A one-dimensional atom ABCD with contact forces

The real line holds one particle A of mass 9 and charge −1, one particle B of mass 1 and charge −1, one particle C of mass 3 and charge 1 and a fixed centre D of charge 1. H = Σpᵢ²/2mᵢ + Σgᵢⱼδ(xᵢ − xⱼ) over six pairs (ħ = 1), with the charges' products g(AB) = 1, g(AC) = −1, g(AD) = −1, g(BC) = −1, g(BD) = −1 and g(CD) = 1. Is ABCD stable, and where is the bottom E of its spectrum?

Decimal bounds are rounded outwards (lower ones down, upper ones up). Percentages come from the printed bounds.

A pair of reduced mass μ has the cusp exp(−κ|x|), with κ = −μg: κ(AB) = −1 × 9/10 = −9/10, κ(AC) = 1 × 9/4 = 9/4, κ(AD) = 1 × 9 = 9, κ(BC) = 1 × 3/4 = 3/4, κ(BD) = 1 × 1 = 1 and κ(CD) = −1 × 3 = −3. So AC is bound at −½ × 9/4 × 1 = −9/8, AD is bound at −½ × 9 × 1 = −9/2, BC is bound at −½ × 3/4 × 1 = −3/8 and BD is bound at −½ × 1 × 1 = −1/2.

Share each particle's kinetic energy equally among its attractive pairs (two for A, two for B, two for C), which then have reduced masses μ(AC) = 9/2, μ(AD) = 18, μ(BC) = 3/2 and μ(BD) = 2. Dropping the AB and CD repulsion leaves E ≥ −Σμg²/2 = −13.

Barta: E is at least the least Hψ/ψ of any positive ψ. The product ψ of the six cusps cancels every δ, and decays in each gap at the rate a = Σκ of the pairs spanning it. With vᵢ = −∂ᵢ ln ψ/mᵢ, the twelve orderings up to reflection have
ordering | a | v | Hψ/ψ = −Σ½mv²
ABCD | 207/20, 13, 7 | −23/20, −53/20, 2, 0 | −1237/80
ABDC | 207/20, 13, 0 | −23/20, −53/20, 0, 0 | −757/80
ACBD | 207/20, 117/20, 7 | −23/20, 3/2, −23/20, 0 | −799/80
ACDB | 207/20, 117/20, 17/20 | −23/20, 3/2, 0, 17/20 | −155/16
ADBC | 207/20, −13/20, 0 | −23/20, 0, −13/20, 0 | −493/80
ADCB | 207/20, −13/20, 17/20 | −23/20, 0, −1/2, 17/20 | −107/16
BACD | 17/20, 13, 7 | −17/20, −27/20, 2, 0 | −233/16
BADC | 17/20, 13, 0 | −17/20, −27/20, 0, 0 | −137/16
BCAD | 17/20, −13/20, 7 | −17/20, 1/2, −17/20, 0 | −319/80
BDAC | 17/20, 117/20, 0 | −17/20, 0, 13/20, 0 | −181/80
CABD | 0, 117/20, 7 | 0, −13/20, −23/20, 0 | −41/16
CBAD | 0, −13/20, 7 | 0, 13/20, −17/20, 0 | −277/80
The least value, in ABCD, proves E ≥ −1237/80 = −15.4625. The rate between AD and BC is −13/20, so ψ is not normalizable and is no trial state.

The v need not be a gradient. Squaring ∂ᵢ + mᵢvᵢ proves E ≥ −max Σ½mv² whenever the separation speeds of two neighbours, before and after their exchange, add up to at least −2g: −2 for AB, 2 for AC, 2 for AD, 2 for BC, 2 for BD and −2 for CD. The centre D keeps v = 0. The optimum rounds to this, with v reversed and negated in mirror images.
ordering | v | Σ½mv²
ABCD | −0.27, −1.96, 1.46, 0 | 5.44625
ABDC | −0.75, −2.4, 0, 0 | 5.41125
ACBD | −1.02, 0.27, −1.15, 0 | 5.4524
ACDB | −0.54, 1.59, 0, 0.85 | 5.4656
ADBC | −1.04, 0, −0.4, 0.59 | 5.46935
ADCB | −1.06, 0, −0.25, 0.76 | 5.43875
BACD | −0.22, −0.53, 1.66, 0 | 5.42165
BADC | −0.72, −1.07, 0, 0 | 5.41125
BCAD | −1.14, −0.75, −0.94, 0 | 5.46975
BDAC | −1.11, 0, 0.93, 0.8 | 5.4681
CABD | −1.39, −0.68, −0.89, 0 | 5.375
CBAD | −0.78, 0.83, −0.96, 0 | 5.40425
In ADCB, for instance, AD has 1.06 + 0.94 = 2 with DACB, DC has −0.25 − 1.59 = −1.84 with ACDB and CB has 1.01 + 0.99 = 2 with ADBC. Hence E ≥ −5.46975.

For an upper bound, let the rate in a gap depend freely on the two groups that it separates: a = 9.2 for A–BCD, 0.87 for B–ACD, 1.1 for C–ABD, 9.2 for D–ABC, 11.4 for AB–CD, 8.3 for AC–BD and 0.43 for AD–BC.
ordering | probability, rounded to sum to 1 | v | Σ½mv² | contacts Σga
ABCD | 0.0008 | −46/45, −2.2, 11/15, 0 | 7.929 | 9.2 − 11.4 + 9.2 = 7
ABDC | 0.0066 | −46/45, −2.2, 0, 11/30 | 7.324 | 9.2 − 11.4 + 1.1 = −1.1
ACBD | 0.0011 | −46/45, 0.3, −0.9, 0 | 5.242 | −9.2 − 8.3 − 9.2 = −26.7
ACDB | 0.0115 | −46/45, 0.3, 0, 0.87 | 5.216 | −9.2 + 8.3 − 0.87 = −1.77
ADBC | 0.1758 | −46/45, 0, −0.67, 11/30 | 5.128 | −9.2 − 0.43 − 1.1 = −10.73
ADCB | 0.2223 | −46/45, 0, −11/75, 0.87 | 5.113 | −9.2 + 0.43 − 0.87 = −9.64
BACD | 0.0083 | −0.87, −1.17, 11/15, 0 | 7.345 | 0.87 − 11.4 + 9.2 = −1.33
BADC | 0.0701 | −0.87, −1.17, 0, 11/30 | 6.740 | 0.87 − 11.4 + 1.1 = −9.43
BCAD | 0.2223 | −0.87, 11/75, −877/900, 0 | 4.684 | −0.87 − 0.43 − 9.2 = −10.5
BDAC | 0.0963 | −0.87, 0, 0.8, 11/30 | 3.460 | −0.87 − 8.3 − 1.1 = −10.27
CABD | 0.0091 | −11/30, −0.8, −0.9, 0 | 3.487 | −1.1 + 8.3 − 9.2 = −2
CBAD | 0.1758 | −11/30, 0.67, −877/900, 0 | 4.699 | −1.1 + 0.43 − 9.2 = −9.87
The unrounded entries give E ≤ −4.9034, and sums of 3, 8 and 24 such functions give −4.9285, −4.9511 and −4.9737 (0.69 s).

Against E ≤ −4.9737, relative gaps are 161% for shared kinetic energy, 211% for Barta and 9.4% for the unrounded v, whose bound is −5.4427 (20 ms). Dropping the AB repulsion lowers that to −6.256. Dropping the CD repulsion lowers that to −6.414.

The same bound on the fragments gives thresholds of at least −5.0295 for B + ACD, −39/8 for AD + BC, at least −4.5061 for C + ABD, −13/8 for AC + BD, at least −1.2933 for D + ABC, at least −1.1007 for A + BCD and 0 for AB + CD. The upper bound is not below the value for B + ACD, so stability is left open.